The scattering parameter of the potential (e^(−r) − e^(−4r))/r in two dimensions, |m| = 1, bounded by its Born series

In the continuum in two dimensions, H = −∇² + g v(r) (ħ = 1, mass ½), with v(r) = (e^(−r) − e^(−4r))/r. At zero energy and |m| = 1 the radial function R approaches r − a/r. How tightly do N Born terms confine a at g = −3.2 and g = 15, and what changes with |m| = 2?

Bounds are rounded outwards (lower ones down, upper ones up), as is the limit on the eigenvalues x, but coefficients in formulas go to the nearest. Percentages, except shares of μ, come from the printed numbers.

In the Born series a = m₀g − m₁g² + m₂g³ − …, each order inserts v and the zero-energy Green function min(r, s)/(2 max(r, s)) once more. Piecewise Taylor polynomials enclose these nested integrals in 0.4 s:

m₀ = ∫ r³ v dr/2 = 63/64 = 0.984375
m₁ ≈ 0.1154883, m₂ ≈ 0.01913069, m₃ ≈ 0.003433754, m₄ ≈ 0.0006310486, m₅ ≈ 0.0001168615, m₆ ≈ 0.00002169698

These are moments of a positive measure μ on the eigenvalues x of the Birman–Schwinger kernel K = √v (−∇²)⁻¹ √v, and a = ∫ g dμ/(1 + gx). Here Tr K = 3/8 = 0.375 and Tr K² ≈ 0.040628, which exceeds each x², so 0 < x < 1/4.9. For g > −4.9, Jensen's inequality for dμ shows that 0.984375g/(1 + 0.117321g) is below a for repulsion and above it for attraction. For x dμ it gives a ≤ 0.984375g − 0.115488g²/(1 + 0.165651g). For (1 − 4.9x)dμ, whose mean is (m₁ − 4.9m₂)/(m₀ − 4.9m₁) ≈ 0.0519685, it gives a ≥ 0.561454g/(1 + 0.0519685g) + 0.422921g/(1 + 10g/49). With m₀m₂ − m₁² ≈ 0.0054942, m₀m₃ − m₁m₂ ≈ 0.0011707 and m₁m₃ − m₂² ≈ 0.000030575, the two-point Gauss rule sharpens the first formula to (0.984375g + 0.0942660g²)/(1 + 0.213084g + 0.00556493g²). Decimals are shown rounded, while these formulas, the Born sums and the bounds use unrounded ones. The tables use such rules for N moments, fixing nodes at the ends of the range as needed (Radau, Lobatto), and gaps are relative to a as found by direct integration.

At g = −3.2 the sector has no bound state, since 3.2 < 4.9:
N | Born sum | lower | upper | gap
1 | −3.150 | −9.08 | −3.15 | 102%
2 | −4.333 | −6.56 | −5.04 | 26%
3 | −4.959 | −6.06 | −5.66 | 6.8%
4 | −5.320 | −5.925 | −5.824 | 1.7%
5 | −5.531 | −5.859 | −5.8393 | 0.34%
6 | −5.657 | −5.8428 | −5.840670 | 0.036%
7 | −5.731 | −5.84084 | −5.8407307 | 0.0019%
Direct integration (uncertified) gives −5.8407335, so the four-term sum misses by 8.9% and the Gauss rule by 0.29%.

At g = 15 the series diverges, its radius being below m₀/m₁ ≈ 8.524:
N | Born sum | lower | upper | gap
1 | 14.77 | 3.63 | 14.77 | 166%
2 | −11.22 | 5.35 | 8.37 | 45%
3 | 53.35 | 6.29 | 7.31 | 15%
4 | −120.5 | 6.602 | 6.95 | 5.2%
5 | 358.7 | 6.644 | 6.727 | 1.2%
6 | −972.4 | 6.6990 | 6.718 | 0.28%
7 | 2735 | 6.7000 | 6.70253 | 0.038%
Direct integration (uncertified) gives 6.70206, so the upper bound has 71% of the slack at N = 4.

With |m| = 2, R approaches r² − a/r²:
m₀ = ∫ r⁵ v dr/4 = 3069/512 ≈ 5.994141
m₁ ≈ 0.09257289, m₂ ≈ 0.003505033, m₃ ≈ 0.0001748025
Now Tr K = 3/16 = 0.1875 and Tr K² ≈ 0.0055669, so 0 < x < 1/13.4. For g > −13.4, 5.45493g/(1 + 0.00959375g) + 0.539212g/(1 + 5g/67) ≤ a ≤ 5.99414g − 0.0925729g²/(1 + 0.0378624g). At g = −3.2 that is −20.2755 ≤ a ≤ −20.2598, around the integrated −20.26640, a gap of 0.077% instead of 6.8%. The Gauss rule (5.99414g + 0.255957g²)/(1 + 0.0581450g + 0.000313243g²) gives a ≤ −20.26602. Numerically, the largest x is 1/16.32 instead of 1/5.379, and its share of μ 10% instead of 53%.